Which orbitals give the best lower bound from a few operators: 9 electrons in 6 orbitals of the ozonide ion

The ozonide ion (O₃⁻, SMILES [O]O[O-], with its heavy atoms numbered from the left). It lies in the yz plane. Bond lengths in Å: O1–O2, O2–O3 1.33. We keep 9 electrons in 6 delocalized ROHF/6-31G orbitals of the doublet, named by their main parts, and freeze the other 16. Filled in the mean field: 1 = σ(O1–O2), 2 = πx(O1–O2) + πx(O2–O3), 3 = p(O3), 4 = πx(O1–O2) − πx(O2–O3). Half filled: 5 = πx*(O1–O2–O3). Empty: 6 = σ*(O1–O2).

Let a_p and b_p remove an up and a down electron from orbital p, and E_pq = a_p†a_q + b_p†b_q. Then H = Σ h_pq E_pq + ½ Σ (pq|rs) (E_pq E_rs − δ_qr E_ps) is defined by these rounded integrals, with h_pq = h_qp and (pq|rs) = (qp|rs) = (rs|pq). Any others are set to zero. That can drop small repulsion integrals, apart from their mean field, which we add to h. With that and the rounding, this H is only a model of the active space. Energies are in millihartree.
h11 = −4643, h22 = −3824, h33 = −3726, h44 = −3485, h55 = −3654, h66 = −3492, h13 = 46, h16 = 237, h24 = 157, h25 = 260, h36 = −37, h45 = 150
(11|11) = 805, (11|22) = 521, (11|33) = 328, (11|44) = 424, (11|55) = 557, (11|66) = 719, (22|22) = 478, (22|33) = 409, (22|44) = 428, (22|55) = 504, (22|66) = 492, (33|33) = 754, (33|44) = 461, (33|55) = 404, (33|66) = 302, (44|44) = 495, (44|55) = 420, (44|66) = 452, (55|55) = 554, (55|66) = 522, (66|66) = 739
(12|12) = 36, (13|13) = 19, (14|14) = 13, (15|15) = 27, (16|16) = 207, (23|23) = 11, (24|24) = 152, (25|25) = 153, (26|26) = 18, (34|34) = 20, (35|35) = 9, (36|36) = 18, (45|45) = 125, (46|46) = 16, (56|56) = 25
(11|13) = −63, (11|16) = −76, (11|24) = 88, (11|25) = −112, (11|36) = −23, (11|45) = 70, (22|13) = −12, (22|16) = −49, (22|25) = −61, (22|36) = 2, (33|13) = 58, (33|16) = −37, (33|24) = −166, (33|25) = 56, (33|36) = 62, (33|45) = −151, (44|13) = −3, (44|16) = 55, (44|25) = 72, (55|13) = −15, (55|16) = −87, (55|25) = −106, (55|36) = 5, (66|13) = −64, (66|16) = 27, (66|24) = 127, (66|25) = −52, (66|36) = −44, (66|45) = 111
(12|14) = 15, (12|15) = −20, (12|23) = −2, (12|26) = −6, (12|34) = −6, (12|35) = 2, (12|46) = 11, (12|56) = 27, (13|16) = −13, (13|24) = −42, (13|25) = 10, (13|36) = 14, (13|45) = −36, (14|23) = −4, (14|26) = 7, (14|35) = −3, (14|46) = 13, (14|56) = 11, (15|23) = 2, (15|26) = 19, (15|34) = −2, (15|35) = −2, (15|46) = 6, (15|56) = −16, (16|24) = 72, (16|25) = 121, (16|36) = −37, (16|45) = 67, (23|34) = −13, (23|35) = 9, (23|46) = −4, (23|56) = −2, (24|36) = −42, (24|45) = 136, (25|36) = −4, (26|34) = −3, (26|46) = 11, (26|56) = −4, (34|35) = −12, (34|56) = −5, (35|46) = −3, (36|45) = −39, (46|56) = 11

E₀ is the lowest energy of this finite-basis H for 9 electrons with total spin 1/2. ⟨H⟩ is linear in the moments γ_pq = ⟨E_pq⟩ and Γ(pq|rs) = ⟨E_pq E_rs⟩ − δ_qr γ_ps, the spin-free one- and two-electron reduced density matrices (RDMs). As H is real, we can take the state to be real, with γ_pq = γ_qp and Γ(pq|rs) = Γ(rs|pq) = Γ(qp|sr). Minimizing ⟨H⟩ over all values of the moments that meet a chosen set of necessary conditions is a semidefinite program, and gives a lower bound (the variational 2-RDM method, or bootstrap).

Our operators are the excitations E_pq, the triplet excitations M_pq = √6 b_p†a_q, the singlet pairs S_pq = b_q a_p + b_p a_q, the triplet pairs T_pq = √6 a_q a_p, the hole pairs S† and T†, and c_p = √2 a_p and c†. The square roots only clear fractions. Averaging a state over all directions of its spin leaves γ and Γ unchanged, so we always do so, for trial states too. Then γ and Γ determine the averages of our operators' products. Normal ordering gives
⟨E_pq†E_rs⟩ = δ_pr γ_qs + Γ(qp|rs)

The N-representability conditions that we impose are:
- Sum rules, two for the number of electrons and one for the total spin: Σ γ_pp = 9, Σ_r Γ(pq|rr) = 8γ_pq and Σ Γ(pq|qp) = −24.
- Box bounds: 0 ≤ γ_pp ≤ 2, 0 ≤ Γ(pp|qq) ≤ 4, and any other γ is within ±1 and Γ within ±2.
- ⟨A†A⟩ ≥ 0 for each single operator A above.
- The square O†O has ⟨O†O⟩ ≥ 0 for every real combination O of the operators in a chosen basis, so that their moment matrix ⟨A†B⟩ is positive semidefinite. It has a block for each type of operator, and the constant 1 counts as type E. Complete blocks give the P (S, T), Q (S†, T†) and G (E, M) conditions.

This H is small enough to diagonalize, so we do that first. To make a trial state, we take the main kets of the exact lowest state, and optimize and round their amplitudes. This trial state, which we don't normalize, gives an upper bound. In its kets, pq creates the singlet pair a_p†b_q† + a_q†b_p†, pp creates a_p†b_p†, and a lone p creates a_p†.
ψ = 200|11 22 33 44 5⟩ + 26|11 22 33 55 4⟩ − 18|22 33 44 66 5⟩ + 13|16 22 33 55 4⟩ + 13|16 33 44 55 2⟩ + 12|11 33 44 55 2⟩ − 9|11 22 36 55 4⟩ + 6|16 22 33 44 5⟩ − 4|11 22 36 44 5⟩ − 4|13 22 44 66 5⟩ − 3|11 22 33 66 5⟩ − 3|11 33 44 66 5⟩ − 3|11 36 44 55 2⟩ − 3|12 33 44 55 6⟩ + 3|15 22 33 44 6⟩ − 2|11 22 44 66 5⟩ + 2|11 24 33 66 5⟩ + 2|22 33 46 55 1⟩ − |33 44 55 66 2⟩
Its energy is U ≈ −19289.053, and its correlation energy, counted from its first ket, is 49. The orbitals hold 1.97, 1.99, 1.99, 1.97, 1.04 and 0.04 electrons. By the gap we mean U minus the lower bound, and by a gain or loss a rise or fall of the lower bound. We also solve with complete blocks beforehand, and use that bound and E₀ to judge our progress and decide when to stop.

We start with these operators in the basis:
Complete blocks: S, S†, T, T†
The bound is then −19363.0.

A complete block is the same condition in any orbitals, but a few operators are not, and nor are the box bounds. We add up to 13 operators in these orbitals, and then start again in atom-centred orbitals that span the same space. To set that budget, we made a first run in each set of orbitals, not shown here. Each could go past 13 operators while its gap was still large, but had to stop once it had 25 or more. They added 15 and 13 respectively. We took the smallest number, but at least 13. At each step we look for single operators or small groups that would rule out the current minimizer, and shortlist them, mainly by cheap estimates that use ψ. We try each candidate by solving again, and keep the one that raises the bound most per operator. Those that we show or work through are picked afterwards: the winner, and a sample that favours large gains and violations. Choices are made before rounding, and ties or very near ties are broken arbitrarily. Gains, losses and computed bounds follow from the rounded gaps, so a very small gain or loss shows as zero. Moments, matrix entries, weights and other diagnostics are each rounded from unrounded values, so they can disagree in the last digits, or show as zero when small. Numbers are computed in floating point unless they are called proved. Proved bounds are rounded outwards, and the windows between them come from the printed numbers, as do percentages. By the minimizer we mean the optimal moments, taken near their analytic centre if they aren't unique.

In tables, O combines the new operators, and perhaps some already in the basis, so that its square has a negative average at the minimizer.

Steps 1 to 3, showing only what we keep:
step | gap | add | O | ⟨O†O⟩ | in ψ | gain
1 | 73.9 | E16, E52, E54, E61 | E16 + 0.3 E52 + 0.3 E54 + 0.2 E61 | −0.18 | 0.086 | 37.8
2 | 36.1 | E25 | E25 + 0.8 E16 + 0.2 E52 + 0.2 E61 | −0.043 | 0.029 | 12.7
3 | 23.35 | E63 | E16 + 0.7 E25 + 0.2 E52 + 0.2 E54 + 0.2 E61 − 0.1 E63 | −0.022 | 0.031 | 4.36

The dual solution is a certificate: it writes ⟨H⟩ as the bound plus nonnegative terms, such as weighted squares. A term's slack is its value in ψ, so the slacks add up to the gap and show where the bound, or ψ, falls short. In a tight certificate, an operator's square can therefore have a large weight only if the operator nearly annihilates ψ. A certificate's split into squares isn't unique, so squares that we quote in different places can come from different splits. If a square averages to −v at the minimizer, forcing it up to zero should raise the bound by about kv²/2, where k is its stiffness. A new operator often gains more than that, since it allows other squares too. One extra solve gives the stiffness of every square: 1/k = gᵀ(∇²Φ)⁻¹g, where g is the gradient of that average with respect to the independent moments, and Φ = −μ Σ log det is the interior-point solver's barrier, summed over the blocks and scalar inequalities, at the central path's point with μ = gap/200.

Step 4. The gap is 18.99. We try 19 candidates, and show 6.
Slack in each block or other part of the certificate, leaving out any that rounds to zero: single operators 1.4, E 4.1, S 3.8, S† 5.3, T 0.1, T† 4.3.
add | lowest eigenvector of the enlarged matrix | eigenvalue −v | eigenvector's square in ψ | k | kv²/2 | gain
E36 | 0.8 E36 − 0.5 E16 − 0.3 E25 − 0.2 E54 + … | −0.041 | 0.018 | 1800 | 1.5 | 1.98
E36, E44, E55, E66 | 0.7 E16 − 0.6 E36 − 0.3 E55 + 0.2 E66 + … | −0.069 | 0.013 | 1900 | 4.5 | 8.93
E42 | 0.8 E16 + 0.4 E25 + 0.3 E42 + 0.1 E54 + … | −0.0040 | 0.0082 | 16000 | 0.13 | 0.57
E44 | 0.9 E16 + 0.3 E25 + 0.2 E54 − 0.03 E44 + … | −0.0025 | 0.0094 | 20000 | 0.06 | 0.16
E45 | 0.8 E16 + 0.5 E45 + 0.1 E54 + 0.1 E61 + … | −0.012 | 0.010 | 2400 | 0.17 | 0.52
M16, M66 | 0.8 M66 − 0.6 M16 | −0.10 | 0.048 | 290 | 1.5 | 2.81
We keep E36, E44, E55 and E66.

Step 5. The gap is 10.06. We try 15 candidates, and show 9.
Slack by part: single operators 0.2, E 2.2, S 1.1, S† 3.1, T 0.5, T† 3.0.
Terms with most slack, taking at most one from each block: the square of T46† − 0.87 T15† − 0.66 T14† − 0.38 T12† + … with weight 40 has 2.4; the square of E16 + 0.43 E25 − 0.2 E36 + 0.15 E54 + … with weight 452 has 2.1.
(a) The minimizer has Γ(16|54) = −0.018 (0.006 in ψ; coefficient 134 in ⟨H⟩, counting every term with this moment) and Γ(16|16) = −0.22 (−0.17 in ψ; coefficient 207 in ⟨H⟩). For A = E16, B = E45, C = E61 and D = E52,
⟨A†A⟩ = γ66 + Γ(16|61) = 0.0681
⟨A†B⟩ = Γ(16|54) = −0.0178, ⟨B†B⟩ = γ55 + Γ(45|54) = 0.0363
⟨A†C⟩ = Γ(16|16) = −0.215, ⟨B†C⟩ = Γ(16|45) = −0.133, ⟨C†C⟩ = γ11 + Γ(16|61) = 1.97
⟨A†D⟩ = Γ(16|25) = −0.139, ⟨B†D⟩ = Γ(25|45) = 0.000, ⟨C†D⟩ = Γ(16|52) = 0.01, ⟨D†D⟩ = γ22 + Γ(25|52) = 0.94
So O = A + B + 0.2C + 0.15D has ⟨O†O⟩ = −0.012, against 0.038 in ψ.
Adding E45 would give the enlarged matrix the lowest eigenvalue −0.030, whose eigenvector's square has stiffness 9500, which suggests a gain of 4.3. It gains 3.13.
(b) The minimizer has Γ(26|64) = 0.014 (0.003 in ψ; coefficient 22 in ⟨H⟩), Γ(46|64) = −0.050 (−0.037 in ψ; coefficient 16 in ⟨H⟩), Γ(26|62) = −0.049 (−0.039 in ψ; coefficient 18 in ⟨H⟩) and γ66 = 0.052. For O = E26 − E46,
⟨O†O⟩ = [γ66 + Γ(26|62)] + [γ66 + Γ(46|64)] − 2Γ(26|64) = 0.003 + 0.002 − 0.028 = −0.023, against 0.0010 in ψ.
Adding E26 and E46 would give eigenvalue −0.012 and stiffness 8100, so we expect 0.58. They gain 0.59, though neither helps alone.
(c) The minimizer has Γ(14|56) = 0.022 (−0.002 in ψ; coefficient 22 in ⟨H⟩), Γ(56|65) = −0.052 (−0.030 in ψ; coefficient 25 in ⟨H⟩), γ11 = 1.956 and Γ(14|41) = −1.919. For O = E56 − 0.5 E41,
⟨O†O⟩ = [γ66 + Γ(56|65)] + 0.25[γ11 + Γ(14|41)] − Γ(14|56) = 0.0000 + 0.0093 − 0.0220 = −0.0127, against 0.020 in ψ.
Adding E41 and E56 would give eigenvalue −0.010 and stiffness 8800, so we expect 0.44. They gain 0.35, though neither helps alone.
Gains from other candidates: the constant → 0.29; E24 → 0.22; E41, E46 and E56 → 1.15; E42 → 0.58; M11, M13 and M66 → 0.90; M11, M33 and M66 → 1.28.
We keep E45. Since E45 puts an electron into the nearly full orbital 4, it nearly annihilates ψ, and its square averages to only 0.027 there. The new certificate has E45 in the square of E16 − 0.59 E36 + 0.42 E45 + 0.15 E61 + …, with weight 222, and its cross terms with E45 supply 29 of the coefficient 134 of Γ(16|45) in ⟨H⟩.

Step 6. The gap is 6.93. We try 13 candidates, and show 7.
The off-diagonal moments that lower the minimizer's energy most, relative to ψ, are Γ(16|16) = −0.204 (−0.171 in ψ; coefficient 207 in ⟨H⟩), Γ(11|45) = −0.273 (−0.252 in ψ; coefficient 140 in ⟨H⟩) and γ45 = −0.136 (−0.127 in ψ; coefficient 300 in ⟨H⟩).
add | eigenvector | −v | in ψ | k | kv²/2 | gain
1 | 0.7 E16 + 0.3 E25 + 0.2 E44 − 0.5 + … | −0.0013 | 0.0015 | 230000 | 0.19 | 0.36
E11 | 0.9 E16 + 0.3 E25 − 0.2 E11 + 0.2 E44 + … | −0.0024 | 0.0025 | 56000 | 0.16 | 0.44
E24 | 0.8 E16 + 0.4 E24 + 0.3 E25 + 0.1 E52 + … | −0.0023 | 0.0023 | 85000 | 0.22 | 0.54
E24, E31 | 0.7 E16 + 0.4 E31 + 0.4 E24 + 0.2 E25 + … | −0.0041 | 0.0017 | 41000 | 0.34 | 0.69
E46, E56 | 0.7 E46 + 0.7 E56 | −0.013 | 0.011 | 3600 | 0.30 | 0.27
E51, E56 | E56 − 0.08 E51 | −0.0058 | 0.011 | 16000 | 0.27 | 0.26
M11, M66 | 0.7 M66 + 0.7 M11 | −0.018 | 0.012 | 1400 | 0.23 | 0.32
We keep E24. Since E24 puts an electron into the nearly full orbital 2, it nearly annihilates ψ, and its square averages to only 0.015 there. The new certificate has E24 in the square of E16 + 0.4 E25 + 0.21 E24 + 0.14 E52 + …, with weight 469, and its cross terms with E24 supply 80 of the coefficient 300 of γ45 in ⟨H⟩.

Step 7. The gap is 6.39. We try 7 candidates.
Slack by part: single operators 0.5, E 1.5, S 0.9, S† 2.4, T 0.5, T† 0.6.
As a check, we then solve for each operator not yet in block E, with these gains: the constant → 0.02; E11 → 0.05; E12 → 0.00; E13 → 0.01; E14 → 0.00; E15 → 0.00; E21 → 0.00; E22 → 0.07; E23 → 0.00; E26 → 0.00; E31 → 0.15; E32 → 0.00; E33 → 0.02; E34 → 0.00; E35 → 0.00; E41 → 0.00; E42 → 0.07; E43 → 0.00; E46 → 0.00; E51 → 0.00; E53 → 0.00; E56 → 0.00; E62 → 0.00; E64 → 0.00; E65 → 0.00.
The best of these is also the best of our candidates. We keep E31, which moves an electron from σ(O1–O2) to p(O3). The new certificate has E31 in the square of E16 + 0.39 E25 + 0.19 E24 + 0.14 E31 − 0.11 E55 + …, with weight 474, and its cross terms with E31 supply −15 of the coefficient −30 of Γ(13|55) in ⟨H⟩.

With 13 operators added, the bound is −19295.29 and the gap is 6.24.

The sum-of-squares certificate for the conditions that we chose, rounded to rational numbers and verified in exact arithmetic, proves E₀ ≥ −19295.30. These are some of its main squares:
weight | operator | slack
477 | E16 + 0.37 E25 + 0.18 E24 + 0.17 E45 + … | 1.3
195 | S12† − 0.2 S15† + 0.18 S46† + 0.11 S56† + … | 0.2
37 | S66 + 0.13 S55 + 0.1 S11 + 0.08 S45 + … | 0.3
To see why S12† and S56† go together, note that S12†|16 33 44 55 2⟩ = −S56†|11 22 33 44 5⟩ and S12†|12 33 44 55 6⟩ = 2 S56†|11 22 33 44 5⟩. In ψ, |16 33 44 55 2⟩, |12 33 44 55 6⟩ and |11 22 33 44 5⟩ have amplitudes 13, −3 and 200, so they cancel in S12† + 0.095 S56†. Its square averages to 0.000085 in ψ, against 0.0086 for S12† alone.
Note that S66|22 33 44 66 5⟩ = S11|11 22 33 44 5⟩. These kets have amplitudes −18 and 200 in ψ, so they cancel in S66 + 0.09 S11. Its square averages to 0.0066 in ψ, against 0.037 for S66 alone.

With the trial state, we have proved −19295.30 ≤ E₀ ≤ −19289.05, a window of 6.25, or 13% of ψ's correlation energy. Our earlier diagonalization gave E₀ ≈ −19289.45, so the lower bound is off by 5.85 and the upper by 0.40.

Now take atom-centred orbitals. In terms of the first set of orbitals χ, they are:
1 = sp(O1→O2) ≈ 0.61χ1 − 0.16χ3 + 0.78χ6
2 = sp(O2→O1) ≈ 0.78χ1 − 0.62χ6
3 = px(O1) ≈ 0.52χ2 + 0.71χ4 + 0.47χ5
4 = px(O2) ≈ 0.67χ2 − 0.74χ5
5 = px(O3) ≈ 0.52χ2 − 0.71χ4 + 0.47χ5
6 = p(O3) ≈ 0.12χ1 + 0.99χ3 + 0.11χ6
The integrals are rounded afresh, so E₀ may change a little:
h11 = −3703, h22 = −4432, h33 = −3270, h44 = −3990, h55 = −3705, h66 = −3728, h12 = −506, h16 = −6, h26 = −41, h34 = −81, h35 = 3, h45 = −73
(11|11) = 944, (11|22) = 529, (11|33) = 751, (11|44) = 412, (11|55) = 240, (11|66) = 244, (22|22) = 1025, (22|33) = 421, (22|44) = 803, (22|55) = 344, (22|66) = 348, (33|33) = 771, (33|44) = 353, (33|55) = 221, (33|66) = 224, (44|44) = 836, (44|55) = 353, (44|66) = 348, (55|55) = 771, (55|66) = 700, (66|66) = 784
(12|12) = 14, (13|13) = 54, (14|14) = 3, (23|23) = 2, (24|24) = 75, (26|26) = 3, (34|34) = 3, (45|45) = 3, (56|56) = 39
(11|12) = 8, (11|16) = −2, (11|26) = −8, (11|45) = −4, (22|12) = 21, (22|26) = −23, (22|34) = −6, (22|45) = −15, (33|12) = −3, (33|16) = −2, (33|26) = −5, (33|34) = −3, (33|45) = −2, (44|12) = 4, (44|26) = −12, (44|34) = −13, (44|45) = −13, (55|12) = 2, (55|16) = 7, (55|26) = −2, (55|34) = −2, (55|45) = −3, (66|12) = 2, (66|16) = 8, (66|26) = −3, (66|34) = −2, (66|45) = −2
(12|34) = 4, (13|14) = 5, (13|23) = 2, (13|24) = 13, (14|23) = 2, (14|24) = 5, (23|24) = 4, (24|25) = −4, (24|56) = 2, (26|45) = 2

As before, we first diagonalize H, solve with complete blocks, and make a trial state:
ψ = 100|22 33 55 66 4⟩ + 87|12 33 55 66 4⟩ − 80|12 44 55 66 3⟩ − 69|11 44 55 66 3⟩ − 58|22 44 55 66 3⟩ − 53|22 33 44 66 5⟩ − 51|12 33 44 66 5⟩ + 47|11 33 55 66 4⟩ − 32|11 33 44 66 5⟩ − 18|16 22 33 55 4⟩ + 18|16 22 44 55 3⟩ − 17|11 26 44 55 3⟩ + 10|11 26 33 55 4⟩ + 6|16 22 33 44 5⟩ − 5|11 22 55 66 4⟩ + 5|24 33 55 66 1⟩ + 3|11 22 44 66 5⟩ + 3|11 22 55 66 3⟩ − 3|11 26 33 44 5⟩ − 2|13 44 55 66 2⟩
Its energy is U ≈ −19291.452, and its correlation energy, counted from the determinant of its most occupied natural orbitals, is 53. The orbitals hold 0.87, 1.16, 1.62, 1.53, 1.84 and 1.96 electrons, each rounded separately.

With the same starting basis, the bound is −19366.2.

Step 1. The gap is 74.7. We try 12 candidates, and show 6.
Off the diagonal, the energy is lowered most by Γ(13|42) = −0.34 (−0.23 in ψ; coefficient 26 in ⟨H⟩) and Γ(12|22) = 0.50 (0.56 in ψ; coefficient 42 in ⟨H⟩).
Gains from some candidates: E11, E21 and E44 → 6.4; E12, E21, E22 and E33 → 9.2; E12, E22 and E33 → 4.6; E21, E22 and E33 → 0.7; E31, E32, E41 and E42 → 0.6; M11, M12, M16 and M61 → 1.1.
A larger group can help where its members can't. So when progress is slow, we may also add many of a block's operators at once, and repeatedly drop those that the certificate needs least. Of the groups along the way that are small enough for one step (never over 14) and keep over 15% of the gain that the pruning starts with, we take the one that gains most per operator. Blocks that are hardly violated or lack fewer than four operators are left out. A dash means that the operators added gain too little to be worth pruning, or that pruning left no such group.
block | lowest eigenvalue if complete | missing operators | gain from all | group left by pruning | its gain | per operator
E | −0.22 | 37 | 70.8 | E11, E12, E21, E22, E33, E44 | 60.3 | 10.1
M | −0.21 | 36 | 3.8 | – | – | –
We keep E11, E12, E21, E22, E33 and E44.

Step 2. The gap is 14.42. We try 19 candidates, and show 6.
Slack by part: E 3.7, S 2.2, S† 3.8, T 0.4, T† 4.3.
Terms with most slack: the square of E11 − 0.98 E22 − 0.76 E12 + 0.71 E21 + … with weight 171 has 3.7; the square of T13† − 0.79 T24† + 0.48 T15† + 0.4 T56† + … with weight 25 has 2.7.
Off the diagonal, the energy is lowered most by γ26 = 0.192 (0.171 in ψ; coefficient −82 in ⟨H⟩), Γ(26|44) = 0.32 (0.27 in ψ; coefficient −24 in ⟨H⟩) and Γ(22|26) = 0.133 (0.111 in ψ; coefficient −46 in ⟨H⟩).
add | eigenvector | −v | in ψ | k | kv²/2 | gain
E34 | 0.5 E11 − 0.5 E34 − 0.4 E44 + 0.3 E21 + … | −0.022 | 0.0077 | 22000 | 5.3 | 4.36
E35 | 0.6 E11 − 0.4 E22 + 0.4 E21 − 0.2 E35 + … | −0.0054 | 0.0074 | 20000 | 0.29 | 0.80
E53 | 0.5 E22 − 0.5 E11 + 0.4 E12 + 0.4 E53 + … | −0.0018 | 0.011 | 58000 | 0.09 | 0.29
E55, E61 | 0.6 E61 − 0.6 E11 + 0.3 E12 − 0.3 E33 + … | −0.026 | 0.010 | 5000 | 1.7 | 2.36
M11, M22, M26 | 0.7 M22 + 0.7 M11 − 0.2 M26 | −0.057 | 0.0057 | 1900 | 3.1 | 2.90
M12, M21, M22 | 0.7 M22 + 0.5 M12 − 0.4 M21 | −0.055 | 0.017 | 2200 | 3.3 | 2.63
We keep E34, which moves an electron from px(O2) to px(O1).

Step 3. The gap is 10.06. We try 17 candidates, and show 6.
Off the diagonal, the energy is lowered most by Γ(24|42) = −0.901 (−0.878 in ψ; coefficient 75 in ⟨H⟩), γ26 = 0.189 (0.171 in ψ; coefficient −82 in ⟨H⟩) and Γ(24|24) = −0.024 (−0.007 in ψ; coefficient 75 in ⟨H⟩).
add | eigenvector | −v | in ψ | k | kv²/2 | gain
1 | 0.6 E11 + 0.4 E21 − 0.3 E22 − 0.5 + … | −0.0021 | 0.0027 | 140000 | 0.31 | 0.47
E26 | 0.5 E11 − 0.5 E22 + 0.4 E21 + 0.06 E26 + … | −0.0015 | 0.0041 | 96000 | 0.11 | 0.33
E62 | 0.7 E62 + 0.4 E11 − 0.3 E22 − 0.3 E12 + … | −0.0092 | 0.0059 | 9100 | 0.39 | 0.49
E66 | 0.6 E11 + 0.5 E21 − 0.4 E22 − 0.2 E66 + … | −0.0035 | 0.0045 | 44000 | 0.27 | 0.72
M11, M16, M22 | 0.7 M22 + 0.7 M11 + 0.1 M16 | −0.037 | 0.011 | 1800 | 1.2 | 1.32
M11, M22, M26 | 0.7 M11 + 0.7 M22 − 0.2 M26 | −0.041 | 0.0055 | 2000 | 1.7 | 1.82
We keep E66, which counts the electrons in p(O3).

Steps 4 to 6, showing only what we keep:
step | gap | add | O | ⟨O†O⟩ | in ψ | gain
4 | 9.34 | E43 | (no short one found with round coefficients and a sizeable violation) | – | – | 1.00
5 | 8.34 | E16 | (no short one found with round coefficients and a sizeable violation) | – | – | 0.50
6 | 7.84 | M11, M22, M26 | M11 + M22 − 0.2 M26 | −0.062 | 0.011 | 1.32

With 13 operators added, the bound is −19297.97 and the gap is 6.52.

The sum-of-squares certificate for the conditions that we chose, rounded to rational numbers and verified in exact arithmetic, proves E₀ ≥ −19297.97. These are some of its main squares:
weight | operator | slack
228 | E11 + 0.74 E21 − 0.72 E22 − 0.57 E12 + … | 1.6
49 | S12 − 0.75 S11 − 0.5 S22 − 0.07 S33 + … | 0.4
35 | M11 + M22 − 0.23 M26 | 0.4
The operator E11 − 0.9 E12 takes an electron from the antibonding combination of sp(O1→O2) and sp(O2→O1), φ1 − 0.9φ2 (where φ_p is orbital p), which holds only 0.07 electrons. So its square averages to only 0.14 in ψ, against 1.2 for E11 alone.

With the trial state, we have proved −19297.97 ≤ E₀ ≤ −19291.45, a window of 6.52, or 12% of ψ's correlation energy. Our earlier diagonalization gave E₀ ≈ −19291.80, so the lower bound is off by 6.17 and the upper by 0.35.

Each set of orbitals has its own trial state, and complete blocks would leave them gaps of 3.39 and 3.32. So to compare them, we give how far each gap is above that:
operators added, at most | delocalized orbitals | atom-centred orbitals
0 | 70.5 | 71.4
3 | 70.5 | 71.4
5 | 19.96 | 71.4
8 | 15.60 | 6.02
10 | 6.67 | 4.52
13 | 2.85 | 3.20